Two coupled potential curves

(a) A particle on the line with two internal states has H = −d²/dx² + [[V₁, C], [C, V₂]] (ħ²/2m = 1), with V₁ = 4x² + x, V₂ = 9x² + 4 and C = x/2. Enclose its lowest energy E₀.
(b) As in (a), with C = 3x.

Bounds are rounded outwards (lower ones down, upper ones up). Gaps and percentages come from the rounded numbers as printed.

(a) Each channel obeys −d²/dx² ≥ W′ − W² with a W of its own. So with Uᵢ = Vᵢ + Wᵢ′ − Wᵢ², H ≥ E if U₁ > E and (U₁ − E)(U₂ − E) ≥ C² everywhere.

Take W₁ = W₂ = 2x + 1/4, and E = 15/8. Then
  U₁ − E = 1/16
  U₂ − E = 5x² − x + 65/16
  (U₁ − E)(U₂ − E) − C² = x²/16 − x/16 + 65/256 = (1/16)(x − 1/2)² + 61/256
so E₀ ≥ 15/8 = 1.875.

Upper bound. Put exp(−a(x − bᵢ)²/2) in channel i, with overlap exp(−a(b₁ − b₂)²/4). For a = 2, b₁ = −1/8 and b₂ = 1, the channels' energies are 1 + 1 − 1/16 = 31/16 and 1 + 9/4 + 13 = 65/4, and their coupling is 7e^(−81/128)/32. So E₀ ≤ 291/32 − √((229/32)² + 49e^(−81/64)/1024) < 1.937.

So 1.875 ≤ E₀ ≤ 1.937, a gap of 3.1% of the height above the lower adiabatic curve's minimum (2.00). Numerically (uncertified) E₀ ≈ 1.9317. On the same scale the lower bound misses it by 2.8%, and the upper by 0.27%.

(b) Take W₁ = W₂ = 7x/4 + 1/4, and E = 7/5. Then
  U₁ − E = 15x²/16 + x/8 + 23/80 = (15/16)(x + 1/15)² + 17/60
  U₂ − E = 95x²/16 − 7x/8 + 343/80
  (U₁ − E)(U₂ − E) − C² = 1425x⁴/256 − 5x³/64 − 433x²/128 + 91x/320 + 7889/6400 = (1425/256)(x² − 2x/285 − 1/3)² + (299/912)(x + 589/1495)² + 8421/14950
so E₀ ≥ 7/5 = 1.4.

For a = 2, b₁ = 0 and b₂ = 1, the channels' energies are 1 + 1 = 2 and 1 + 9/4 + 13 = 65/4, and their coupling is 3e^(−1/2)/2. So E₀ ≤ 73/8 − √((57/8)² + 9/(4e)) < 1.95.

So 1.40 ≤ E₀ ≤ 1.95, a gap of 30% of the height above the lower adiabatic curve's minimum (1.85). Numerically (uncertified) E₀ ≈ 1.725. On the same scale the lower bound misses it by 18%, and the upper by 12%.